22 particles with the Coulomb repulsion 1/r in a periodic 3D cell

22 identical classical particles lie in a periodic cell of volume 22, which is a right prism over a 60° rhombus, with c/a = √(8/3). They and their images interact by v(r) = 1/r, in a uniform neutralizing background. Enclose e₀, the least value of the energy per particle e.

Bounds, including those on the frustration, are rounded outwards (lower ones down, upper ones up). Gaps come from the printed bounds.

The edges are 2.496, 2.496, 4.076, and the wave exp(2πik·x) with indices (n₁ n₂ n₃) has k² = q/149.56, where q = 32n₁² + 32n₂² + 9n₃² − 32n₁n₂. Take Ewald's split v = s + w with s = erfc(√π r)/r, and let a hat denote the Fourier transform. Then e = b + ½ Σ s(r) + ½ Σ m ŵ(k). The first sum is over a particle's partners and images, averaged over particles, and the second over k ≠ 0, with m = |Σ exp(2πik·x)|²/484. The constant is b = [−ŝ(0) − w(0)]/2 = −1.5. Both sums are nonnegative, and a particle's own images give 4.70×10⁻¹⁰, so e₀ ≥ −1.5000.

A Bravais lattice fits if its reciprocal basis has integer indices with determinant ±22. The best found are:
basis | q | first three r (partners) | ½ Σ s | ½ Σ m ŵ | e, at most
(2 2 1) (1 0 4) (2 0 −3) | 137, 176, 209 | 0.933 (2), 1.104 (2), 1.152 (2) | 0.03513 | 0.03848 | −1.4263
(0 2 1) (2 2 −2) (1 0 4) | 137, 164, 176 | 0.954 (2), 1.038 (2), 1.104 (2) | 0.0357 | 0.0399 | −1.4244
(0 2 0) (1 0 4) (2 0 −3) | 128, 176, 209 | 0.98 (2), 1.006 (2), 1.135 (2) | 0.0348 | 0.0409 | −1.4243
(2 0 −1) (2 2 2) (1 2 −3) | 137, 164, 177 | 0.954 (2), 1.025 (2), 1.104 (2) | 0.0360 | 0.0400 | −1.4240
The best of 304 numerical descents is lower by 0.0060. A particle's nearest partners average 1.09 at 0.97–0.98, 0.18 at 0.99, 0.36 at 1.01, 0.55 at 1.03–1.04, 1.09 at 1.05–1.07 and 6.18 at 1.08–1.20, and its verified energy gives e₀ ≤ −1.4323.

Following Delsarte and Yudin, move a function g(x) = Σ g_k cos(2πk·x)/22 from the first sum to the second. Both stay nonnegative if g lies below s summed over images and g_k ≥ −ŵ(k), and the bound rises by [g₀ − g(0)]/2. Linear programs find g, and Taylor bounds on boxes prove the inequality. Gaps are relative to the 0.0677 between b and the upper bound. Unused waves have g_k = 0, so their ½ Σ m ŵ is dropped, which is listed for the best trial on the same scale. The relaxed (dual) optimum can give an unused wave an impossible m ≤ −0.002, and the first with k² < 5.5 is named.
q up to | waves | lower bound | gap | dropped | violated | seconds
41 | 22 | −1.4928 | 89% | 53% | m(1 1 2) = −0.30 | 0.1
105 | 54 | −1.4789 | 69% | 49% | m(1 1 3) = −0.20 | 0.2
177 | 134 | −1.4566 | 36% | 8.0% | m(1 1 5) = −0.044 | 0.2
356 | 336 | −1.4428 | 16% | under 0.1% | m(3 2 4) = −0.15 | 0.5
548 | 662 | −1.4416 | 14% | under 0.1% | m(1 1 8) = −0.041 | 1.5
729 | 1002 | −1.4415 | 14% | under 0.1% | m(3 2 8) = −0.019 | 2.3
So −1.4415 ≤ e₀ ≤ −1.4323.

Some waves of the best certificate, with m averaged over those related by symmetry (uncertified; 0 means zero within the solvers' tolerance):
indices | number | q | k | ŵ | ŵ + g_k | m, relaxed | m, trial
(0 0 1) | 2 | 9 | 0.245 | 4.38 | 4.38 | 0 | 9×10⁻⁹
(1 1 0) | 6 | 32 | 0.463 | 0.760 | 0.738 | 0 | 2×10⁻⁵
(0 0 2) | 2 | 36 | 0.491 | 0.621 | 0.606 | 0 | 2×10⁻⁸
(0 0 3) | 2 | 81 | 0.736 | 0.107 | 0.0909 | 0 | 7×10⁻⁵
(2 1 0) | 6 | 96 | 0.801 | 0.0660 | 0.0318 | 0 | 0.0050
(2 1 1) | 12 | 105 | 0.838 | 0.0500 | 0.0204 | 0 | 0.0033
(1 1 3) | 12 | 113 | 0.869 | 0.0392 | 0.0192 | 0 | 0.0012
(2 2 0) | 6 | 128 | 0.925 | 0.0253 | 0.00076 | 0 | 0.0024
(2 1 2) | 12 | 132 | 0.939 | 0.0225 | 0.0018 | 0 | 0.039
(2 2 1) | 12 | 137 | 0.957 | 0.0196 | 0 | 0.018 | 0.017
(0 0 4) | 2 | 144 | 0.981 | 0.0161 | 0.0042 | 0 | 0.00032
(2 2 2) | 12 | 164 | 1.047 | 0.00926 | 0 | 0.16 | 0.13
(1 1 4) | 12 | 176 | 1.085 | 0.00671 | 0 | 0.081 | 0.079
(2 1 3) | 12 | 177 | 1.088 | 0.00653 | 0 | 0.25 | 0.25
(2 2 3) | 12 | 209 | 1.182 | 0.00282 | 0 | 0.15 | 0.085
(3 2 0) | 12 | 224 | 1.224 | 0.00192 | 0 | 0.10 | 0.081
(0 0 5) | 2 | 225 | 1.227 | 0.00187 | 0 | 0.31 | 0.13
(3 2 1) | 24 | 233 | 1.248 | 0.00153 | 0 | 0.14 | 0.12
(2 1 4) | 12 | 240 | 1.267 | 0.00128 | 0.0015 | 0 | 0.0057
(1 1 5) | 12 | 257 | 1.311 | 0.000838 | 0.00014 | 0 | 0.019
Over all waves, and from unrounded values, the trial's ½ Σ (ŵ + g_k) m is 32% of the gap, with 5% from (2 1 0), and its pairs' s − g is the rest.

The infinite bcc crystal has e = −1.4442. This cell provably frustrates it, by between 0.0027 and 0.012 per particle.